Raising a lower bound with cutting planes, one fixed square at a time: two C–N σ bonds and one N–H σ bond of diaziridine

Diaziridine (CH₄N₂, SMILES C1NN1, with its heavy atoms numbered from the left). Bond lengths in Å: C–N2, C–N3 1.43; N2–H6 1.02. We keep 6 electrons in 6 localized RHF/6-31G orbitals, and freeze the other 18. Filled in the mean field: 1 = σ(N2–H6), 2 = σ(C–N2), 3 = σ(C–N3). Empty: 4 = σ*(C–N2), 5 = σ*(C–N3), 6 = σ*(N2–H6).

Let a_p and b_p remove an up and a down electron from orbital p, and E_pq = a_p†a_q + b_p†b_q. Then H = Σ h_pq E_pq + ½ Σ (pq|rs) (E_pq E_rs − δ_qr E_ps) is defined by these rounded integrals, with h_pq = h_qp and (pq|rs) = (qp|rs) = (rs|pq). Any others are set to zero. That can drop small repulsion integrals, apart from their mean field, which we add to h. With that and the rounding, this H is only a model of the active space. Energies are in millihartree.
h11 = −3122, h22 = −3249, h33 = −2893, h44 = −2324, h55 = −2008, h66 = −2020, h12 = −209, h13 = −4, h14 = 103, h16 = −345, h23 = −229, h24 = 166, h25 = −94, h26 = −48, h34 = −62, h35 = −74, h45 = 16, h46 = 51, h56 = 12
(11|11) = 771, (11|22) = 478, (11|33) = 287, (11|44) = 460, (11|55) = 289, (11|66) = 681, (22|22) = 702, (22|33) = 412, (22|44) = 643, (22|55) = 432, (22|66) = 442, (33|33) = 702, (33|44) = 432, (33|55) = 643, (33|66) = 270, (44|44) = 639, (44|55) = 457, (44|66) = 428, (55|55) = 639, (55|66) = 272, (66|66) = 664
(12|12) = 27, (14|14) = 25, (16|16) = 172, (24|24) = 170, (25|25) = 15, (26|26) = 18, (34|34) = 15, (35|35) = 170, (45|45) = 20, (46|46) = 19
(11|12) = 22, (11|16) = 56, (11|24) = −131, (11|25) = 16, (11|26) = 24, (22|12) = 34, (22|14) = −34, (22|16) = 113, (22|23) = 23, (22|24) = −46, (22|25) = 32, (22|34) = 15, (22|35) = 60, (22|45) = 23, (33|14) = −17, (33|16) = 40, (33|23) = 23, (33|24) = 60, (33|25) = 15, (33|34) = 32, (33|35) = −46, (33|45) = 23, (44|12) = 19, (44|14) = −25, (44|16) = 115, (44|23) = 18, (44|24) = −19, (44|25) = 24, (44|35) = 77, (44|45) = 22, (55|14) = −19, (55|16) = 40, (55|23) = 18, (55|24) = 77, (55|34) = 24, (55|35) = −19, (55|45) = 22, (66|24) = −121, (66|25) = 15, (66|26) = 18
(12|14) = −22, (12|26) = 17, (12|46) = −17, (14|26) = −15, (14|46) = 18, (16|24) = −59, (24|35) = 52, (25|45) = 16, (26|46) = −17, (34|45) = 16

E₀ is the lowest energy of this finite-basis H for 6 electrons with total spin 0. ⟨H⟩ is linear in the moments γ_pq = ⟨E_pq⟩ and Γ(pq|rs) = ⟨E_pq E_rs⟩ − δ_qr γ_ps, the spin-free one- and two-electron reduced density matrices (RDMs). As H is real, we can take the state to be real, with γ_pq = γ_qp and Γ(pq|rs) = Γ(rs|pq) = Γ(qp|sr). Minimizing ⟨H⟩ over all values of the moments that meet a chosen set of necessary conditions is a semidefinite program, and gives a lower bound (the variational 2-RDM method, or bootstrap).

Our operators are the excitations E_pq, the triplet excitations M_pq = √6 b_p†a_q, the singlet pairs S_pq = b_q a_p + b_p a_q, the triplet pairs T_pq = √6 a_q a_p, the hole pairs S† and T†, and c_p = √2 a_p and c†. The square roots only clear fractions. Averaging a state over all directions of its spin leaves γ and Γ unchanged, so we always do so, for trial states too. Then γ and Γ determine the averages of our operators' products, through ⟨a_p†a_q⟩ = γ_pq/2, ⟨a_p†b_r†b_s a_q⟩ = [2Γ(pq|rs) + Γ(ps|rq)]/6 and ⟨a_p†a_r†a_s a_q⟩ = [Γ(pq|rs) − Γ(ps|rq)]/6, and the same with a and b exchanged.

The N-representability conditions that we impose are:
- Sum rules, two for the number of electrons and one for the total spin: Σ γ_pp = 6, Σ_r Γ(pq|rr) = 5γ_pq and Σ_r Γ(pr|rq) = −γ_pq.
- The square O†O has ⟨O†O⟩ ≥ 0 for every real combination O of the operators in a chosen basis, so that their moment matrix ⟨A†B⟩ is positive semidefinite. It has a block for each type of operator, and the constant 1 counts as type E. Complete blocks give the P (S, T), Q (S†, T†) and G (E, M) conditions.

For a cubic operator O, the three-body terms cancel in the anticommutator {O†, O} = O†O + OO†, which we take as its square. So ⟨{O†, O}⟩ ≥ 0 is one more condition on the same moments (Erdahl). Cubic operators in the basis get blocks of their own, with entries ⟨{A†, B}⟩. The blocks Ec and Ma hold the products E_pq c_r (spin 1/2) and M_pq a_r (spin 3/2), and if complete they give the T2 condition. Sc and Ta hold S_pq c_r (spin 1/2) and T_pq a_r (spin 3/2), and give T1. Not all are independent, as S_pq c_r + S_qr c_p + S_rp c_q = 0.

This H is small enough to diagonalize, so we do that first. To make a trial state, we take the main kets of the exact lowest state, and optimize and round their amplitudes. This trial state, which we don't normalize, gives an upper bound. In its kets, pq creates the singlet pair a_p†b_q† + a_q†b_p†, and pp creates a_p†b_p†.
ψ = 1000|11 22 33⟩ − 95|11 22 55⟩ − 94|11 33 44⟩ − 89|22 33 66⟩ − 23|11 24 35⟩ + 14|16 24 33⟩ − 11|11 23 44⟩ − 11|11 23 55⟩ − 11|12 33 46⟩ + 10|11 44 55⟩ − 10|22 33 44⟩ + 10|33 44 66⟩ + 9|22 55 66⟩ − 8|11 22 44⟩ − 8|11 33 55⟩ − 8|11 33 66⟩ − 8|12 33 66⟩ + 7|11 22 45⟩ + 7|11 33 45⟩ − 7|12 33 44⟩ − 4|16 22 33⟩ + 3|11 22 35⟩ + 3|11 24 33⟩ − 3|11 25 34⟩ + 2|11 26 33⟩ − 2|14 22 33⟩ − 2|16 22 35⟩ + 2|24 35 66⟩ − |11 22 34⟩ + |11 24 55⟩ − |11 25 33⟩ + |11 26 35⟩ + |11 35 44⟩ + |12 33 45⟩ − |12 33 55⟩ + |12 33 56⟩ + |12 44 55⟩ + |12 46 55⟩ + |12 55 66⟩ + |13 22 44⟩ + |13 22 46⟩ + |14 22 35⟩ − |16 22 34⟩ − |16 24 55⟩ − |16 35 44⟩ + |22 35 44⟩ + |22 44 55⟩ − |22 45 66⟩ + |23 44 66⟩ + |23 55 66⟩ + |24 33 66⟩ − |33 45 66⟩ − |44 55 66⟩
Its energy is U ≈ −11756.297, and its correlation energy, counted from its first ket, is 57. The orbitals hold 1.98, 1.98, 1.98, 0.02, 0.02 and 0.02 electrons. By the gap we mean U minus the lower bound, and by a gain or loss a rise or fall of the lower bound. We also use E₀ to judge our progress and decide when to stop.

We start with every linear and quadratic operator in the basis. The bound is then −11758.526.

Instead of enlarging the basis, we now add cutting planes: single conditions ⟨{O†, O}⟩ ≥ 0, in which O has up to 5 terms with fixed coefficients. The most violated cut on a few operators is the lowest eigenvector of their moment matrix at the minimizer. We also try 1 − θ times that matrix plus θ times the trial state's, which favours an O that nearly annihilates ψ. The eigenvectors are scaled and rounded to integers.

If the square averages to −v at the minimizer and to s in ψ, then moving the minimizer a fraction v/(v + s) of the way to ψ satisfies the cut. So its gain has the ceiling gap × v/(v + s). At each step we search the cubic operators for small sets that give a violated cut, and shortlist up to ten by cheap estimates that use ψ. We make their cuts for θ = 0, 0.5, 0.8 and 0.95, and discard any that the minimizer satisfies. We try the rest by solving again, and keep the best. Those that we show or work through are picked afterwards: the winner, and a random sample that favours cuts from the same set. Choices are made before rounding, and ties or very near ties are broken arbitrarily. Gains, losses and computed bounds follow from the rounded gaps, so a very small gain or loss shows as zero. Moments, matrix entries, weights and other diagnostics are each rounded from unrounded values, so they can disagree in the last digits, or show as zero when small. Numbers are computed in floating point unless they are called proved. Proved bounds are rounded outwards, and the windows between them come from the printed numbers, as do percentages. By the minimizer we mean the optimal moments, taken near their analytic centre if they aren't unique.

The dual solution is a certificate: it writes ⟨H⟩ as the bound plus nonnegative terms, such as weighted squares. A term's slack is its value in ψ, so the slacks add up to the gap and show where the bound, or ψ, falls short. In a tight certificate, an operator's square can therefore have a large weight only if the operator nearly annihilates ψ. A certificate's split into squares isn't unique, so squares that we quote in different places can come from different splits.

Step 1. The gap is 2.229. We try 25 cuts, and show 6.
Terms with most slack, taking at most one from each block: the square of E55 + 0.98 E33 + 0.98 E22 − 3.93 + … with weight 243 has 0.5; the square of M44 + 0.95 M22 + 0.53 M33 + 0.49 M55 + … with weight 77 has 0.25.
The minimizer has Γ(23|23) = 0.008 (0.003 in ψ; coefficient 0 in ⟨H⟩) and γ44 = 0.0241 (0.0225 in ψ). For A = S22c4, B = S26c1 and C = S33c4,
⟨{A†, A}⟩ = 8 − 8γ22 − 4γ44 + 4Γ(22|22) + 4Γ(22|44) = 0.002
⟨{A†, B}⟩ = 2Γ(14|62) = 0.0034, ⟨{B†, B}⟩ = 4 − 2γ11 − 2γ22 − 2γ66 + Γ(11|22) + Γ(11|66) + 2Γ(22|66) + 2Γ(26|62) = −0.00224
⟨{A†, C}⟩ = 4Γ(23|23) = 0.031, ⟨{B†, C}⟩ = 0, ⟨{C†, C}⟩ = 8 − 8γ33 − 4γ44 + 4Γ(33|33) + 4Γ(33|44) = 0.15
In ψ, these entries are 0.0032; 0.0002, 0.00038; 0.0125, 0, 0.15.
θ | O | ⟨{O†, O}⟩ | in ψ | ceiling | gain
0 | 4A − 3B − C | −0.17 | 0.10 | 1.40 | 0.183
0.5 | 6B − 5A + C | −0.39 | 0.11 | 1.74 | 0.234
0.8 | 14B − 7A + C | −1.3 | 0.17 | 1.97 | 0.161
0.95 | 7B − A | −0.16 | 0.019 | 1.99 | 0.032
0.8 | 7 M11a6 + M21a4 | −0.15 | 0.039 | 1.77 | 0.129
0.5 | 5 S44c2 − 3 S14c6 + 3 S16c4 − S55c2 | −0.33 | 0.12 | 1.63 | 0.097
We keep the square of 6 S26c1 − 5 S22c4 + S33c4. Since S33c4 takes an electron from the nearly empty σ*(C–N2), and its adjoint puts an electron into the nearly full σ(C–N3), both nearly annihilate ψ, and its square averages to only 0.15 there.

Step 2. The gap is 1.995. We try 22 cuts, and show 6.
The minimizer has γ44 = 0.0241 (0.0225 in ψ) and γ66 = 0.0192 (0.0181 in ψ). For A = S14c6 and B = S25c4,
⟨{A†, A}⟩ = 4 − 2γ11 − 2γ44 − 2γ66 + 2Γ(11|44) + Γ(11|66) + 2Γ(14|41) + Γ(44|66) = −0.0026
⟨{A†, B}⟩ = −Γ(12|65) − Γ(15|62) = −0.0012, ⟨{B†, B}⟩ = 4 − 2γ22 − 2γ44 − 2γ55 + Γ(22|44) + 2Γ(22|55) + 2Γ(25|52) + Γ(44|55) = −0.0005
In ψ, these entries are 0.00014; 0.00002, 0.00374.
θ | O | ⟨{O†, O}⟩ | in ψ | ceiling | gain
0 | 2A + B | −0.016 | 0.0044 | 1.56 | 0.020
0.5 | 3A + B | −0.031 | 0.0051 | 1.71 | 0.029
0.8 | A | −0.0026 | 0.00014 | 1.89 | 0.054
0.95 | 7 M11a6 + M21a4 | −0.13 | 0.039 | 1.53 | 0.111
0.5 | 4 M61a6 + 2 M62a4 − M41a4 + M42a6 | −0.054 | 0.016 | 1.54 | 0.096
0.5 | 12 S46c1 + 5 S44c2 − 3 S66c2 − S55c2 | −0.64 | 0.22 | 1.48 | 0.132
We keep the square of 12 S46c1 + 5 S44c2 − 3 S66c2 − S55c2. Since S55c2 takes an electron from the nearly empty σ*(C–N3), and its adjoint puts an electron into the nearly full σ(C–N2), both nearly annihilate ψ, and its square averages to only 0.15 there.

Step 3. The gap is 1.863. We try 17 cuts, and show 6.
The minimizer has γ44 = 0.0243 (0.0225 in ψ) and Γ(12|46) = 0.0163 (0.0128 in ψ; coefficient −34 in ⟨H⟩). For A = S14c2, B = S12c4 and C = S22c6,
⟨{A†, A}⟩ = 4 − 2γ11 − 2γ22 − 2γ44 + Γ(11|22) + 2Γ(11|44) + 2Γ(14|41) + Γ(22|44) = −0.00139
⟨{A†, B}⟩ = −2 + γ11 + γ22 + γ44 − Γ(11|22) − Γ(11|44) − Γ(12|21) − Γ(14|41) + Γ(24|42) = 0.00345, ⟨{B†, B}⟩ = 4 − 2γ11 − 2γ22 − 2γ44 + 2Γ(11|22) + Γ(11|44) + 2Γ(12|21) + Γ(22|44) = 0.0075
⟨{A†, C}⟩ = −2Γ(12|46) − 2Γ(16|42) = −0.00296, ⟨{B†, C}⟩ = 2Γ(12|46) = 0.0325, ⟨{C†, C}⟩ = 8 − 8γ22 − 4γ66 + 4Γ(22|22) + 4Γ(22|66) = 0.134
In ψ, these entries are 0.0031; 0.0013, 0.0088; 0.002, 0.0257, 0.133.
θ | O | ⟨{O†, O}⟩ | in ψ | ceiling | gain
0 | 4A − 3B + C | −0.12 | 0.092 | 1.05 | 0.051
0.5 | 5A − 4B + C | −0.21 | 0.11 | 1.22 | 0.059
0.95 | 7A − 5B + C | −0.35 | 0.18 | 1.23 | 0.054
0.5 | 6 M11a6 + M21a4 | −0.089 | 0.035 | 1.34 | 0.070
0.95 | S14c6 | −0.0022 | 0.00014 | 1.75 | 0.038
0.8 | 2 T12a6 − T13a6 | −0.015 | 0.0013 | 1.71 | 0.060
We keep the square of 6 M11a6 + M21a4.

Step 4. The gap is 1.793. We try 20 cuts, and show 7.
The minimizer has Γ(33|66) = 0.024 (0.036 in ψ) and γ66 = 0.0191 (0.0181 in ψ). For A = T12a6 and B = T13a6,
⟨{A†, A}⟩ = 6 − 3γ11 − 3γ22 − 3γ66 + Γ(11|22) + Γ(11|66) − Γ(12|21) − Γ(16|61) + Γ(22|66) − Γ(26|62) = −0.00105
⟨{A†, B}⟩ = −3γ23 + Γ(11|23) − Γ(12|31) + Γ(23|66) − Γ(26|63) = 0.00297, ⟨{B†, B}⟩ = 6 − 3γ11 − 3γ33 − 3γ66 + Γ(11|33) + Γ(11|66) − Γ(13|31) − Γ(16|61) + Γ(33|66) − Γ(36|63) = −0.0005
In ψ, these entries are 0.000006; 0.000064, 0.0015.
θ | O | ⟨{O†, O}⟩ | in ψ | ceiling | gain
0 | A − B | −0.0075 | 0.0014 | 1.51 | 0.054
0.8 | 2A − B | −0.017 | 0.0013 | 1.67 | 0.068
0.95 | 5A − B | −0.056 | 0.0010 | 1.76 | 0.039
0.5 | 2 E41c6 − E56c1 | −0.012 | 0.0072 | 1.12 | 0.029
0.8 | 4 S26c1 − S25c3 + S66c1 | −0.047 | 0.0078 | 1.54 | 0.023
0.8 | S26c1 | −0.0017 | 0.00038 | 1.47 | 0.013
0.8 | 2 T34a5 + T24a5 | −0.017 | 0.0013 | 1.67 | 0.068
We keep the square of 2 T12a6 − T13a6.

Step 5. The gap is 1.725. We try 18 cuts, and show 6.
The minimizer has γ45 = −0.0059 (−0.0040 in ψ; coefficient 32 in ⟨H⟩) and Γ(11|55) = 0.032 (0.041 in ψ). For A = T14a6 and B = T15a6,
⟨{A†, A}⟩ = 6 − 3γ11 − 3γ44 − 3γ66 + Γ(11|44) + Γ(11|66) − Γ(14|41) − Γ(16|61) + Γ(44|66) − Γ(46|64) = −0.0004
⟨{A†, B}⟩ = −3γ45 + Γ(11|45) − Γ(14|51) + Γ(45|66) − Γ(46|65) = 0.00396, ⟨{B†, B}⟩ = 6 − 3γ11 − 3γ55 − 3γ66 + Γ(11|55) + Γ(11|66) − Γ(15|51) − Γ(16|61) + Γ(55|66) − Γ(56|65) = 0.0014
In ψ, these entries are 0.00002; 0.00011, 0.00164.
θ | O | ⟨{O†, O}⟩ | in ψ | ceiling | gain
0 | A − B | −0.0069 | 0.0014 | 1.43 | 0.052
0.5 | 2A − B | −0.016 | 0.0013 | 1.60 | 0.072
0.95 | 5A − B | −0.048 | 0.0010 | 1.69 | 0.044
0.5 | 2 M22a4 + 2 M64a6 + M33a4 | −0.028 | 0.0094 | 1.29 | 0.021
0 | 2 T23a5 − T13a5 | −0.010 | 0.0012 | 1.54 | 0.031
0.5 | 2 T23a5 + T23a4 | −0.016 | 0.0013 | 1.60 | 0.072
We keep the square of 2 T14a6 − T15a6.

Step 6. The gap is 1.653. We try 20 cuts, and show 5.
Terms with most slack: the square of E55 + 0.98 E33 + 0.76 E22 − 3.49 + … with weight 268 has 0.25; the square of S26c1 − 0.83 S22c4 + 0.17 S33c4 with weight 52 has 0.15; the square of M55 + 0.91 M33 − 0.32 M24 + 0.27 M11 + … with weight 77 has 0.10.
The minimizer has γ26 = 0.0070 (0.0038 in ψ; coefficient −96 in ⟨H⟩). For A = S26c1 and B = S66c1,
⟨{A†, A}⟩ = 4 − 2γ11 − 2γ22 − 2γ66 + Γ(11|22) + Γ(11|66) + 2Γ(22|66) + 2Γ(26|62) = −0.00164
⟨{A†, B}⟩ = −4γ26 + 2Γ(11|26) + 4Γ(26|66) = −0.0017, ⟨{B†, B}⟩ = 8 − 4γ11 − 8γ66 + 4Γ(11|66) + 4Γ(66|66) = 0.004
In ψ, these entries are 0.000376; −0.00027, 0.00227.
θ | O | ⟨{O†, O}⟩ | in ψ | ceiling | gain
0 | 3A + B | −0.021 | 0.0040 | 1.39 | 0.021
0.95 | 4A + B | −0.036 | 0.0061 | 1.41 | 0.021
0.8 | 6 M42a4 + 3 M62a6 − 2 M32a3 + M54a5 | −0.11 | 0.037 | 1.24 | 0.040
0.95 | S26c1 | −0.0016 | 0.00038 | 1.34 | 0.012
0.8 | S25c3 | −0.0014 | 0.0017 | 0.75 | 0.009
We keep the square of 6 M42a4 + 3 M62a6 − 2 M32a3 + M54a5.

Step 7. The gap is 1.613. We try 24 cuts, and show 7.
Slack in each block or other part of the certificate, leaving out any that rounds to zero: E 0.78, M 0.19, S 0.13, S† 0.09, T 0.02, T† 0.06, cuts 0.34.
The minimizer has γ26 = 0.0068 (0.0038 in ψ; coefficient −96 in ⟨H⟩) and γ25 = −0.0046 (−0.0019 in ψ; coefficient −188 in ⟨H⟩). For A = S26c1, B = S56c1, C = S16c2 and D = S66c1,
⟨{A†, A}⟩ = 4 − 2γ11 − 2γ22 − 2γ66 + Γ(11|22) + Γ(11|66) + 2Γ(22|66) + 2Γ(26|62) = −0.0013
⟨{A†, B}⟩ = −2γ25 + Γ(11|25) + 2Γ(25|66) + 2Γ(26|65) = 0.0021, ⟨{B†, B}⟩ = 4 − 2γ11 − 2γ55 − 2γ66 + Γ(11|55) + Γ(11|66) + 2Γ(55|66) + 2Γ(56|65) = 0.001
⟨{A†, C}⟩ = −2 + γ11 + γ22 + γ66 − Γ(11|66) + Γ(12|21) − Γ(16|61) − Γ(22|66) − Γ(26|62) = 0.0008, ⟨{B†, C}⟩ = γ25 + Γ(12|51) − Γ(25|66) − Γ(26|65) = −0.002, ⟨{C†, C}⟩ = 4 − 2γ11 − 2γ22 − 2γ66 + Γ(11|22) + 2Γ(11|66) + 2Γ(16|61) + Γ(22|66) = 0.006
⟨{A†, D}⟩ = −4γ26 + 2Γ(11|26) + 4Γ(26|66) = −0.0019, ⟨{B†, D}⟩ = −4γ56 + 2Γ(11|56) + 4Γ(56|66) = 0.001, ⟨{C†, D}⟩ = 2γ26 + 2Γ(12|61) − 2Γ(26|66) = 0.003, ⟨{D†, D}⟩ = 8 − 4γ11 − 8γ66 + 4Γ(11|66) + 4Γ(66|66) = 0.004
In ψ, these entries are 0.0004; 0, 0.0025; −0.0004, 0.000, 0.006; −0.0003, 0.000, 0.0006, 0.002.
θ | O | ⟨{O†, O}⟩ | in ψ | ceiling | gain
0 | 3A − 2B − C + D | −0.057 | 0.021 | 1.18 | 0.014
0.5 | 4A − 2B − C + D | −0.080 | 0.024 | 1.24 | 0.015
0.8 | 3A − B + D | −0.033 | 0.0063 | 1.35 | 0.020
0.95 | 5A + D | −0.048 | 0.0090 | 1.36 | 0.012
0.8 | 8 M61a6 + M42a6 | −0.062 | 0.0042 | 1.51 | 0.011
0 | 2 S26c1 − S56c1 | −0.013 | 0.0040 | 1.23 | 0.010
0.8 | 3 T34a5 − T15a6 + T35a6 | −0.017 | 0.0016 | 1.47 | 0.020
We keep the square of 3 S26c1 − S56c1 + S66c1.

Step 8. The gap is 1.593. We try 24 cuts, and show 6.
The minimizer has γ55 = 0.0219 (0.0206 in ψ) and Γ(13|32) = −0.0062 (−0.0031 in ψ; coefficient 0 in ⟨H⟩). For A = T23a5 and B = T13a5,
⟨{A†, A}⟩ = 6 − 3γ22 − 3γ33 − 3γ55 + Γ(22|33) + Γ(22|55) − Γ(23|32) − Γ(25|52) + Γ(33|55) − Γ(35|53) = 0.0007844
⟨{A†, B}⟩ = −3γ12 + Γ(12|33) + Γ(12|55) − Γ(13|32) − Γ(15|52) = 0.00309, ⟨{B†, B}⟩ = 6 − 3γ11 − 3γ33 − 3γ55 + Γ(11|33) + Γ(11|55) − Γ(13|31) − Γ(15|51) + Γ(33|55) − Γ(35|53) = 0.0032
In ψ, these entries are 0.000017; 0.00009, 0.00145.
θ | O | ⟨{O†, O}⟩ | in ψ | ceiling | gain
0 | 3A − 2B | −0.017 | 0.0049 | 1.24 | 0.008
0.5 | 2A − B | −0.0060 | 0.0012 | 1.33 | 0.009
0.8 | 3A − B | −0.0083 | 0.0011 | 1.41 | 0.006
0.95 | 6A − B | −0.0056 | 0.0010 | 1.35 | 0.000
0.5 | 6 S45c3 + 5 S25c3 + S55c2 | −0.12 | 0.079 | 0.96 | 0.014
0.8 | 2 T12a6 + T12a4 − T23a4 | −0.012 | 0.0017 | 1.40 | 0.022
We keep the square of 2 T12a6 + T12a4 − T23a4.

Step 9. The gap is 1.571. We try 25 cuts, and show 9.
The minimizer has γ55 = 0.0219 (0.0206 in ψ) and Γ(23|23) = 0.0058 (0.0031 in ψ; coefficient 0 in ⟨H⟩). For A = S33c5 and B = S22c5,
⟨{A†, A}⟩ = 8 − 8γ33 − 4γ55 + 4Γ(33|33) + 4Γ(33|55) = 0.00231
⟨{A†, B}⟩ = 4Γ(23|23) = 0.02327, ⟨{B†, B}⟩ = 8 − 8γ22 − 4γ55 + 4Γ(22|22) + 4Γ(22|55) = 0.1383
In ψ, these entries are 0.001823; 0.0125, 0.1414.
θ | O | ⟨{O†, O}⟩ | in ψ | ceiling | gain
0 | 6A − B | −0.058 | 0.057 | 0.79 | 0.015
0.5 | 7A − B | −0.074 | 0.056 | 0.89 | 0.016
0.8 | 9A − B | −0.093 | 0.064 | 0.93 | 0.012
0.95 | 10A − B | −0.10 | 0.074 | 0.90 | 0.009
0.8 | 9 M32a3 + 3 M52a5 + M11a2 + M21a2 − M53a4 | −0.069 | 0.046 | 0.94 | 0.001
0.5 | 5 M22a4 − 4 M11a4 + 4 M54a5 + 2 M12a6 | −0.16 | 0.19 | 0.72 | 0.011
0.8 | 3 S14c6 + S11c6 | −0.014 | 0.0015 | 1.42 | 0.012
0.95 | 10 S11c6 − S22c6 | −0.062 | 0.0090 | 1.37 | 0.005
0.8 | 5 T23a5 − 2 T13a6 + 2 T23a4 − T13a5 | −0.048 | 0.0046 | 1.43 | 0.015
We keep the square of 7 S33c5 − S22c5.

Step 10. The gap is 1.555. We try 28 cuts, and show 7.
The minimizer has γ66 = 0.0188 (0.0181 in ψ) and Γ(12|12) = 0.0055 (0.0032 in ψ; coefficient 27 in ⟨H⟩). For A = S11c6 and B = S22c6,
⟨{A†, A}⟩ = 8 − 8γ11 − 4γ66 + 4Γ(11|11) + 4Γ(11|66) = 0.0022
⟨{A†, B}⟩ = 4Γ(12|12) = 0.02206, ⟨{B†, B}⟩ = 8 − 8γ22 − 4γ66 + 4Γ(22|22) + 4Γ(22|66) = 0.1334
In ψ, these entries are 0.00134; 0.0129, 0.133.
θ | O | ⟨{O†, O}⟩ | in ψ | ceiling | gain
0 | 6A − B | −0.052 | 0.026 | 1.04 | 0.019
0.5 | 7A − B | −0.068 | 0.018 | 1.23 | 0.021
0.8 | 9A − B | −0.085 | 0.0093 | 1.40 | 0.015
0.95 | 10A − B | −0.088 | 0.0090 | 1.41 | 0.011
0.5 | 5 M11a6 − 3 M41a6 + M21a4 − M22a6 − M44a6 | −0.053 | 0.044 | 0.85 | 0.019
0.5 | 2 S14c6 + S11c6 | −0.0080 | 0.0011 | 1.37 | 0.012
0.95 | 20 S14c6 − 6 S46c1 + 4 S11c6 + S66c2 | −0.62 | 0.035 | 1.47 | 0.012
We keep the square of 7 S11c6 − S22c6.

Step 11. The gap is 1.534. We try 25 cuts, and show 8.
The minimizer has Γ(11|14) = −0.011 (−0.004 in ψ; coefficient 0 in ⟨H⟩). For A = S14c6 and B = S11c6,
⟨{A†, A}⟩ = 4 − 2γ11 − 2γ44 − 2γ66 + 2Γ(11|44) + Γ(11|66) + 2Γ(14|41) + Γ(44|66) = −0.0004
⟨{A†, B}⟩ = −4γ14 + 4Γ(11|14) + 2Γ(14|66) = −0.00245, ⟨{B†, B}⟩ = 8 − 8γ11 − 4γ66 + 4Γ(11|11) + 4Γ(11|66) = 0.003
In ψ, these entries are 0.00014; −0.00019, 0.00134.
θ | O | ⟨{O†, O}⟩ | in ψ | ceiling | gain
0 | 2A + B | −0.0084 | 0.0011 | 1.36 | 0.012
0.8 | 3A + B | −0.015 | 0.0015 | 1.39 | 0.014
0.95 | 4A + B | −0.023 | 0.0021 | 1.41 | 0.013
0 | 2 E13c5 + E23c5 | −0.015 | 0.016 | 0.74 | 0.005
0.95 | E13c5 − E25c3 | −0.0046 | 0.0053 | 0.71 | 0.011
0.5 | 6 M11a2 + 3 M32a3 + 2 M21a2 − M61a4 | −0.15 | 0.093 | 0.95 | 0.011
0 | 3 M11a2 + 3 M32a3 + 2 M21a2 + 2 M62a6 − M61a4 | −0.11 | 0.092 | 0.84 | 0.009
0.8 | 6 M21a6 + 4 M64a6 + M11a5 − M13a5 − M33a6 | −0.12 | 0.020 | 1.31 | 0.007
We keep the square of 3 S14c6 + S11c6.

Steps 12 to 15, showing only what we keep:
step | gap | θ | O | ⟨{O†, O}⟩ | in ψ | ceiling | gain
12 | 1.520 | 0.5 | 7 M11a4 − 7 M54a5 − 3 M33a4 − 2 M12a6 − 2 M32a5 | −0.55 | 0.15 | 1.19 | 0.017
13 | 1.503 | 0 | 4 M61a6 + 2 M62a4 − M21a6 + M42a6 | −0.028 | 0.018 | 0.91 | 0.028
14 | 1.475 | 0.5 | 3 T23a5 − 2 T13a5 | −0.027 | 0.0049 | 1.25 | 0.022
15 | 1.453 | 0.8 | 2 T12a6 − T13a6 + T23a4 + T23a5 | −0.0094 | 0.00070 | 1.35 | 0.016

With 15 cuts, the bound is −11757.734 and the gap is 1.437. We stop here, because our limited search finds no candidate that gains much, though a wider one might. These are the cuts' weights in the final certificate, and what each is now worth:
step | gain when added | weight now | loss if removed now
1 | 0.234 | 1.1 | 0.153
2 | 0.132 | 0.33 | 0.077
3 | 0.070 | 1.0 | 0.018
4 | 0.068 | 10 | 0.061
5 | 0.072 | 7.5 | 0.057
6 | 0.040 | 0.66 | 0.053
7 | 0.020 | 0 | 0.000
8 | 0.022 | 5.0 | 0.040
9 | 0.016 | 0.74 | 0.048
10 | 0.021 | 0.46 | 0.010
11 | 0.014 | 1.6 | 0.010
12 | 0.017 | 0.055 | 0.022
13 | 0.028 | 2.3 | 0.033
14 | 0.022 | 1.9 | 0.031
15 | 0.016 | 3.3 | 0.016
Putting the cuts' terms into the basis instead (36 more operators), so that the solver can choose the coefficients, leaves a gap of 1.166.

Completing every cubic block would leave a gap of 0.095.

The sum-of-squares certificate for the conditions that we chose, rounded to rational numbers and verified in exact arithmetic, proves E₀ ≥ −11757.735.

With the trial state, we have proved −11757.735 ≤ E₀ ≤ −11756.297, a window of 1.438, or 2.5% of ψ's correlation energy. Our earlier diagonalization gave E₀ ≈ −11756.355, so the lower bound is off by 1.380 and the upper by 0.058.